The best order of 6 unequal parallel dipoles in a quartic well

6 classical particles move on the x axis: 4 of kind A (moment q = 2, trap energy 0.5x⁴), 1 of kind B (moment q = 3, trap energy 0.75x⁴) and 1 of kind C (moment q = 4, trap energy x⁴). A pair at distance r adds qq′/r³. Find the order in the ground state, and enclose its energy E₀.

Bounds, including the cost of other orders, are rounded outwards (lower ones down, upper ones up), and the closest rival's energy down and its slack up. Percentages come from the printed bounds.

In a fixed order each pair energy is convex in x′ − x, so it lies above its tangent at trial positions, a constant force 3qq′/r⁴. The particles then decouple. With G the net force on one from the others, minimizing qx⁴/4 − Gx gives E ≥ E_trial − Σ [qx⁴/4 − Gx + ¾(G⁴/q)^(1/3)] for that whole order. Take AACABA at −2.327, −1.474, −0.511, 0.458, 1.36, 2.302. For each later particle, a row gives the distance, the pair energy and the force on that particle.
A₁ | 0.853, 6.44485, 22.667 | 1.816, 1.3358, 2.207 | 2.785, 0.18518, 0.199 | 3.687, 0.11971, 0.097 | 4.629, 0.04033, 0.026
A₂ | 0.963, 8.958, 27.907 | 1.932, 0.55468, 0.861 | 2.834, 0.2636, 0.279 | 3.776, 0.0743, 0.059
C₃ | 0.969, 8.79263, 27.222 | 1.871, 1.83215, 2.938 | 2.813, 0.3594, 0.383
A₄ | 0.902, 8.17583, 27.192 | 1.844, 0.63794, 1.038
B₅ | 0.942, 7.17792, 22.86
particle | G | qx³ | slack
A₁ | −25.196 | −25.201 | 4.0×10⁻⁷
A₂ | −6.439 | −6.405 | 4.4×10⁻⁵
C₃ | −0.429 | −0.534 | 0.0018
A₄ | 0.052 | 0.192 | 0.0097
B₅ | 7.646 | 7.546 | 0.00030
A₆ | 24.366 | 24.398 | 1.6×10⁻⁵
The rows' pair energies sum to 8.12587 + 9.85058 + 10.98418 + 8.81377 + 7.17792, and the trap adds 33.71772. The minimum for AACABA is therefore in [78.658, 78.671].

trial for AACABA | lower | upper | gap/E₀
equal spacing 0.9 from −2.25, matched to the equilibrium | 63 | 80 | 22%
equilibrium rounded to 0.1 | 58 | 80 | 28%
equilibrium rounded to 0.01 | 78.25 | 78.68 | 0.55%
equilibrium rounded to 0.001 | 78.658 | 78.671 | 0.017%

The closest rival, AABCAA, taken at −2.32, −1.466, −0.563, 0.5, 1.466, 2.321, has the unbalanced forces 0.061, −0.037, −0.021, −0.063, 0.088, −0.024, so it can't go below its energy less its slack, 78.7428 − 0.0012 = 78.7416. Certifying all 15 orders (up to reflection) at their equilibria, in interval arithmetic, took 0.03 s.
rank | order | spacings | E, at least
1 | AACABA | 0.85, 0.96, 0.97, 0.90, 0.94 | 78.66996
2 | AABCAA | 0.85, 0.90, 1.06, 0.97, 0.85 | 78.7427
3 | AABACA | 0.85, 0.90, 0.90, 0.96, 1.01 | 78.7666
4 | ABAACA | 0.94, 0.89, 0.82, 0.96, 1.01 | 78.950
5 | AAACBA | 0.85, 0.82, 0.97, 1.06, 0.94 | 78.996
6 | AAABCA | 0.85, 0.81, 0.90, 1.05, 1.01 | 79.087
7 | AACAAB | 0.85, 0.96, 0.96, 0.81, 0.91 | 80.66
8 | AAACAB | 0.84, 0.81, 0.96, 0.96, 0.91 | 80.75
9 | AAAACB | 0.84, 0.81, 0.81, 0.95, 1.07 | 81.01
10 | ACAAAB | 1.00, 0.95, 0.81, 0.80, 0.90 | 81.03
11 | AABAAC | 0.84, 0.88, 0.88, 0.81, 0.96 | 82.24
12 | AAABAC | 0.84, 0.80, 0.88, 0.89, 0.96 | 82.32
13 | ABAAAC | 0.93, 0.88, 0.80, 0.80, 0.95 | 82.51
14 | AAAABC | 0.84, 0.80, 0.80, 0.88, 1.05 | 82.57
15 | BAAAAC | 0.89, 0.79, 0.79, 0.79, 0.95 | 84.75
The first equilibrium's energy is at most 78.66997. So 78.66996 ≤ E₀ ≤ 78.66997, and the ground state is AACABA. Any inequivalent order costs at least 0.072 more, about 0.092% of E₀.